Second-order bounds on the occupation of 10a₁ in H₃CCu

H₃CCu has C–Cu in that order along the threefold axis z, and one H in the yz plane. It has C–H = 1.10 Å, C–Cu = 1.90 Å and ∠HCCu = 109°. Ĥ is the Coulomb Hamiltonian of 8 electrons (30 more are frozen) in 8 orbitals: 8a₁² 5e⁴ 9a₁² of Hartree–Fock (RHF) in def2-TZVP, and the span of their 4 most occupied MP2 natural virtuals. Its rounded integrals define a finite-basis problem, not the continuum one. Energies are in Eh, with totals counted from E(RHF) = −1678.520 Eh. The Fock levels are 8a₁ −0.490 (88% on Cu), 5e −0.469 (51% on Cu), 9a₁ −0.307 (61% on C), 10a₁ 0.352 (67% on Cu), 6e 0.988 and 11a₁ 1.453. Percentages are uncertified weights of orbitals on sets of like atoms and, below, of vectors in excitations i → a of the RHF determinant (only the largest are listed).

ψ is the lowest of 924 ¹A′ states (in Cs), and A is the occupation of 10a₁, the number of electrons in that orbital. Operators are projected on these states. Enclose ⟨A⟩ in ψ with a width quadratic in the error of the trial states φ: configuration interaction truncated by excitation rank. A sharp floor under the second level may be used. Bounds are rounded outwards. Widths are taken from the printed bounds; other table entries, intermediate steps and diagnostics use unrounded values.

As exceptions, shares of the width and ratios quoted in the text come from the printed numbers. The bound s on the sine of φ's angle to ψ is rounded up.

The one-electron matrix of A has the rounded eigenvalues 0 (×7), 1. Filling the unrounded ones from either end with 4 pairs gives A₋ = 0 ≤ A ≤ A₊ = 2. The second ¹A′ level (46% 9a₁ → 10a₁), rounded down, is β = 0.319. A verified Cholesky factorization of Ĥ − β plus a rank-one term proves that only ψ lies below it (this step needs the whole matrix, and is not timed below). Let E and a be the means in φ, r = (Ĥ − E)φ, σ = ‖r‖ and f = (A − a)φ. By Temple and Eckart, the sine of φ's angle to ψ is at most s = σ/√(σ² + (β − E)²).

For x ⊥ φ, subtracting [Ĥ, |x⟩⟨φ| − |φ⟩⟨x|] from A leaves ⟨A⟩ unchanged since ψ is an eigenstate (the hypervirial theorem). In φ, the mean becomes a′ = a − 2⟨r, x⟩ and the spread ρ = ‖f − Kx‖, where K is Ĥ − E projected off φ. Splitting ψ along and across φ then puts ⟨A⟩ between a′ ∓ 2sρ + s²(A∓ − a′ ∓ 2σ‖x‖), and solving Kx ≈ f removes the term linear in s.

CISDTQ5 has E = −0.0575 and σ = 0.007176, so s = 0.007176/√(0.007176² + 0.3765²) ≈ 0.0191. It has a = 0.038257, ‖f‖ = 0.2576 and ⟨r, f⟩ = 0. On f, K has mean 1.0027 and root mean square 1.0939, so the best multiple is x = (1.0027/1.0939²) f = 0.838 f, with ρ = 0.2576×√(1 − (1.0027/1.0939)²) ≈ 0.103. With x minimizing ρ among m vectors f, Kf, …:
m | ms | ρ | ‖x‖ | a′ | 2sρ | lower | upper
0 | – | 0.258 | 0 | 0.038257 | 0.00982 | 0.028 | 0.049
1 | 5 | 0.103 | 0.216 | 0.038257 | 0.00392 | 0.0343 | 0.0429
2 | 11 | 0.0488 | 0.271 | 0.038314 | 0.00186 | 0.0364 | 0.0409
4 | 14 | 0.0224 | 0.291 | 0.038274 | 0.000855 | 0.0374 | 0.0399
8 | 19 | 0.00605 | 0.305 | 0.038278 | 0.000231 | 0.0380 | 0.0393
16 | 27 | 7.90×10⁻⁵ | 0.308 | 0.038278 | 3.01×10⁻⁶ | 0.03825 | 0.03900

At m = 16 the bounds are 0.038278 − 3.01×10⁻⁶ − 0.000363×(0.038 + 0.0044) and 0.038278 + 3.01×10⁻⁶ + 0.000363×(1.962 + 0.0044). The two terms in ρ are then 0.80% of the width, against 94% at m = 0. The last x is 56% 9a₁² → 10a₁², 10% 8a₁ → 10a₁ and 9.9% 8a₁² → 10a₁², and its largest contributions to a′ − a are 1.1×10⁻⁵ (8a₁² 5e² 9a₁² → 10a₁² 6e² 11a₁²), 6.5×10⁻⁶ (8a₁ 5e³ 9a₁² → 10a₁² 6e³ 11a₁) and 1.5×10⁻⁶ (8a₁² 5e³ 9a₁ → 10a₁² 6e³ 11a₁).

Diagonalization gives 0.038280, from which these errors are counted. Each row uses the first m within 15% of its best width, and the last column divides its width by 0.0383, the distance from RHF's 0 to the uncertified true 0.0383 (A₋ or A₊ marks a bound no better than that):
φ | dimension | σ | s | error of a | of the last a′ | width at m = 0 | m used | lower | upper | relative width
RHF | 1 | 0.368 | 0.756 | −0.038 | −0.038 | 1.2 | 0 | A₋ | 1.2 | 31
CISD | 87 | 0.0901 | 0.234 | −0.0035 | −0.00073 | 0.26 | 8 | 0.02 | 0.16 | 3.7
CISDT | 299 | 0.0728 | 0.191 | −0.0024 | −0.00041 | 0.21 | 8 | 0.032 | 0.114 | 2.1
CISDTQ | 625 | 0.0139 | 0.0369 | −6.4×10⁻⁵ | −7.7×10⁻⁶ | 0.041 | 16 | 0.0382 | 0.0410 | 0.073
CISDTQ5 | 837 | 0.00718 | 0.0191 | −2.3×10⁻⁵ | −2.1×10⁻⁶ | 0.021 | 16 | 0.03825 | 0.03900 | 0.020
CISDTQ56 | 913 | 0.00112 | 0.00298 | −4.6×10⁻⁷ | −3.7×10⁻⁸ | 0.0032 | 16 | 0.038278 | 0.038298 | 0.00052

For RHF the commutator gains less than 15%. From CISD to CISDTQ56, s falls 79-fold, the plain width 81-fold and the corrected one 7000-fold. The largest changes of occupation from RHF are 8a₁ −0.022, 5e −0.015, 9a₁ −0.028, 10a₁ +0.038 and 6e +0.016 (uncertified).

Changing C–Cu from 1.90 Å, with new orbitals, CISDTQ56 gives:
C–Cu | RHF | range | s | m | ρ | a′ | lower | upper
2.10 Å | 0 | [0, 2] | 0.0030 | 16 | 0.00017 | 0.045973 | 0.045971 | 0.045991
2.30 Å | 0 | [0, 2] | 0.0024 | 16 | 0.00013 | 0.058822 | 0.058821 | 0.058835

So ⟨A⟩ rises at each step from 1.90 Å to 2.30 Å.